Two-sided bounds on the ionization energies of biacetyl

Biacetyl, C₄H₆O₂, has the SMILES CC(=O)C(C)=O, whose order numbers its heavy atoms. The conformer taken has these (x, y, z) in Å and their images under x → −x and (y, z) → (−y, −z): C1 (0, 0.85, −1.79), C2 (0, −0.23, −0.74), O3 (0, −1.43, −0.99), H on C1 (−0.88, 1.50, −1.66), H on C1 (0, 0.40, −2.78). Ĥ is the Coulomb Hamiltonian of 10 electrons (36 more are frozen) in 9 orbitals: 9ag² 2au² 9bu² 2bg² 10ag² of Hartree–Fock (RHF) in cc-pVDZ, and the span of their 4 most occupied MP2 natural virtuals. Its rounded integrals define a finite-basis problem, not the continuum one. Energies are in eV, with totals counted from E(RHF) = −304.710 Eh. The Fock levels are 9ag −14.96 (41% on H), 2au −13.99 (24% on H), 9bu −13.63, 2bg −13.56, 10ag −11.10, 3au 5.77, 3bg 11.97, 10bu 22.99 and 11ag 25.69. Percentages are uncertified weights of orbitals on atoms (all H together) and, below, of vectors in excitations i → a of the RHF determinant (only the largest are listed).

ψ is the lowest of 1368 ¹Ag states (in C₂h). Bound the vertical ionization energies I₁ ≤ I₂ ≤ …, counted within each symmetry, to ²Ag, ²Bg and ²Bu states of C₄H₆O₂⁺ in the same orbitals, with trial spaces of up to n + 1 holes and n particles (1h, 2h1p, …) and sharp floors under higher levels. Bounds are rounded outwards. Widths are taken from the printed bounds; other table entries, intermediate steps and diagnostics use unrounded values.

As exceptions, the intervals for I + ε and comparisons between bounds come from the printed numbers. In the tables, the Ritz value θ₁ is an upper bound, and so is rounded up.

A converged Temple bound fixes ψ's energy at −2.0483. Counted from there, Ritz values θ_j are upper bounds on I_j. Let W be the Gram matrix of their residuals, with W₁₁ = σ₁². Let β_m be level m + 1, rounded down after an untimed diagonalization and proved by a Cholesky factorization, so that I_(m+1) ≥ β_m. If θ_m < β_m, the eigenvalues of the m×m matrix θ_j δ_jk − W_jk/√((β_m − θ_j)(β_m − θ_k)) are lower bounds on I₁ to I_m (Lehmann; Temple for m = 1).

²Ag has 2220 states, beginning with 91% 10ag hole, 94% 9ag hole, 70% 2au 10ag → 3au and 62% 2au 10ag → 3au, and β₁ = 14.81, β₂ = 18.94 and β₃ = 21.08. The bare 10ag hole has θ = 11.103 + 2.048, and 29% of its variance is from 2h1p terms; its largest part is 11% 2au 2bg 10ag → 3au 3bg. At 3h2p, θ₁ = 10.481, θ₂ = 14.899, W₁₁ = 9.494, W₂₂ = 6.705 and |W₁₂| = 1.247. Temple gives I₁ ≥ 10.481 − 9.494/(14.81 − 10.481) ≈ 8.28. For m = 2 the diagonal is 10.481 − 9.494/8.459 = 9.36 and 14.899 − 6.705/4.041 = 13.24, and the coupling 1.247/√(8.459×4.041) = 0.213, so I₁ ≥ 9.34 and I₂ ≥ 13.25.
space | size | ms | θ₁ | σ₁ | I₁ ≥ (m = 1) | I₁ ≥ (m = 2) | I₁ ≥ (m = 3) | I₂ without β₁
1h | 2 | 8 | 13.16 | 10.3 | −50.59 | −33.53 | – | [−5.05, 17.02]
2h1p | 27 | 12 | 11.87 | 8.00 | −9.92 | −25.96 | −150 | [2.92, 16.81]
3h2p | 205 | 14 | 10.49 | 3.08 | 8.28 | 9.34 | 3.34 | [13.25, 14.90]
4h3p | 730 | 54 | 10.38 | 1.67 | 9.74 | 10.04 | 10.11 | [14.06, 14.88]
5h4p | 1490 | 340 | 10.343 | 0.475 | 10.292 | 10.316 | 10.321 | [14.791, 14.815]
6h5p | 2015 | 1000 | 10.3409 | 0.159 | 10.3352 | 10.3379 | 10.3385 | [14.801, 14.814]
At 6h5p, m = 3 is 2.4 times as tight as Temple. At 3h2p, m = 3 is 3.2 times looser than Temple.

²Bg has 2200 states, beginning with 92% 2bg hole, 92% 9bu 10ag → 3au, 55% 9bu 10ag → 3au and 32% 10ag² → 3bg, and β₁ = 17.70, β₂ = 20.25 and β₃ = 22.87. The bare 2bg hole has θ = 13.564 + 2.048, and 29% of its variance is from 2h1p terms; its largest part is 9.7% 9bu 2bg 10ag → 10bu 11ag. At 3h2p, Temple gives I₁ ≥ 13.452 − 2.701²/(17.70 − 13.452) ≈ 11.73.
space | size | ms | θ₁ | σ₁ | I₁ ≥ (m = 1) | I₁ ≥ (m = 2) | I₁ ≥ (m = 3)
1h | 1 | 4 | 15.62 | 9.34 | −26.21 | – | –
2h1p | 26 | 11 | 14.55 | 7.43 | −2.92 | −89.58 | −43.71
3h2p | 200 | 13 | 13.46 | 2.70 | 11.73 | 9.57 | −5.21
4h3p | 725 | 53 | 13.37 | 1.32 | 12.95 | 13.10 | 13.17
5h4p | 1475 | 320 | 13.346 | 0.405 | 13.307 | 13.321 | 13.328
6h5p | 2000 | 830 | 13.3438 | 0.104 | 13.3413 | 13.3422 | 13.3426
At 5h4p, m = 3 is 2.2 times as tight as Temple. At 3h2p, m = 3 is 11 times looser than Temple.

²Bu has 2200 states, beginning with 89% 9bu hole, 77% 2bg 10ag → 3au, 41% 2bg 10ag → 3au and 59% 2au 9bu → 3au, and β₁ = 18.50, β₂ = 21.40 and β₃ = 21.92. The bare 9bu hole has θ = 13.625 + 2.048, and 36% of its variance is from 2h1p terms; its largest part is 11% 2au 9bu 2bg → 3au 3bg. At 2h1p, Temple gives I₁ ≥ 13.771 − 7.474²/(18.50 − 13.771) ≈ 1.95.
space | size | ms | θ₁ | σ₁ | I₁ ≥ (m = 1) | I₁ ≥ (m = 2) | I₁ ≥ (m = 3)
1h | 1 | 4 | 15.68 | 10.6 | −23.85 | – | –
2h1p | 26 | 12 | 13.78 | 7.47 | 1.95 | −27.22 | –
3h2p | 200 | 15 | 12.60 | 3.35 | 10.69 | 8.92 | –
4h3p | 725 | 54 | 12.45 | 1.48 | 12.08 | 12.20 | 12.20
5h4p | 1475 | 340 | 12.419 | 0.533 | 12.371 | 12.387 | 12.388
6h5p | 2000 | 940 | 12.4161 | 0.128 | 12.4133 | 12.4142 | 12.4143
At 6h5p, m = 3 is 1.6 times as tight as Temple. At 2h1p, m = 2 is 3.5 times looser than Temple.

The best bounds, including those from β, compare with Koopmans' theorem (ε is the Fock level, as rounded) as follows, for the distinct tabulated levels enclosed to within 2 eV:
state | largest part | I | width/I | Koopmans' −ε | I + ε
1 ²Ag | 91% 10ag hole | [10.3385, 10.3409] | 0.023% | 11.10 | [−0.7615, −0.7591]
1 ²Bu | 89% 9bu hole | [12.4143, 12.4161] | 0.014% | 13.63 | [−1.2157, −1.2139]
1 ²Bg | 92% 2bg hole | [13.3426, 13.3438] | 0.0090% | 13.56 | [−0.2174, −0.2162]
2 ²Ag | 94% 9ag hole | [14.81, 14.814] | 0.027% | 14.96 | [−0.150, −0.146]

So 1 ²Bu lies at least 0.9265 eV below 1 ²Bg, against Koopmans' order.